Borromean windows of AAAAAA and its parts, in soft-core wells

Particles move in the three-dimensional continuum at zero total momentum, with H = Σkᵢpᵢ² + gΣxᵢⱼ v(rᵢⱼ), p = −i∇ and v(r) = 4 exp(−(r/0.3)²) − exp(−r²). Here k = ħ²/2m is 1/2 for A, and x is 1 for AA. Like particles are bosons. For AAA, AAAA, AAAAA and AAAAAA, numbered as written, bound the critical g above which H has negative spectrum. Which can be bound while none of their parts is?

Bounds are rounded outwards (lower ones down, upper ones up), which can only narrow a proved window. The table's ratios come from the printed bounds, and are also rounded outwards.

Counting nodes at zero energy shows that p² + gv first binds at g₀ ∈ [3.2572, 3.2573]. So a pair binds at g₀(kᵢ + kⱼ)/x, which is in [3.257, 3.258] for AA.
If the kinetic energy T is at least Σaᵢⱼpᵢⱼ², with each pᵢⱼ conjugate to rᵢⱼ, then H ≥ 0 for g ≤ g₀ min(a/x). The naive shares (kᵢ + kⱼ)/(number of bodies − 1) drop each pair's overall motion, and Hall and Post's (kᵢ + kⱼ)(mᵢ + mⱼ)/Σm do not. Shares and their equations are exact rationals, used unrounded, and decimals of a/x are rounded down. In the other direction, a trial state has negative energy above g = ⟨T⟩/⟨−Σxv⟩.

AAA. For AA, the naive a/x = 1/2 gives 1.628, and Hall and Post's 2/3 gives 2.171.

AAAA. For AA, the naive a/x = 1/3 gives 1.085, and Hall and Post's 1/2 gives 1.628.

AAAAA. For AA, the naive a/x = 1/4 gives 0.814, and Hall and Post's 2/5 gives 1.302.

AAAAAA. For AA, the naive a/x = 1/5 gives 0.651, and Hall and Post's 1/3 gives 1.085.

Sums of correlated Gaussians (their number and time in brackets) give upper bounds. The last column is the critical g relative to the g at which one of the cluster's pairs first binds, so it is at most 1.
cluster | critical g ≥ | ≤, small basis | ≤, large basis | ratio
AAA | 2.171 | 2.598 (8, 0.2 s) | 2.588 (32, 2.5 s) | [0.666, 0.795]
AAAA | 1.628 | 2.066 (6, 0.8 s) | 2.059 (28, 15 s) | [0.499, 0.633]
AAAAA | 1.302 | 1.699 (5, 6.5 s) | 1.695 (12, 34 s) | [0.399, 0.521]
AAAAAA | 1.085 | 1.450 (4, 43 s) | 1.438 (7, 118 s) | [0.333, 0.442]
AAA is bound with no bound part for 2.588 < g ≤ 3.257. AAAA is bound with no bound part for 2.059 < g ≤ 2.171. AAAAA has negative spectrum before any pair does, but AAAA is only excluded up to 1.628, so which of them binds first is undecided. AAAAAA has negative spectrum before any pair does, but AAAAA is only excluded up to 1.302, so which of them binds first is undecided.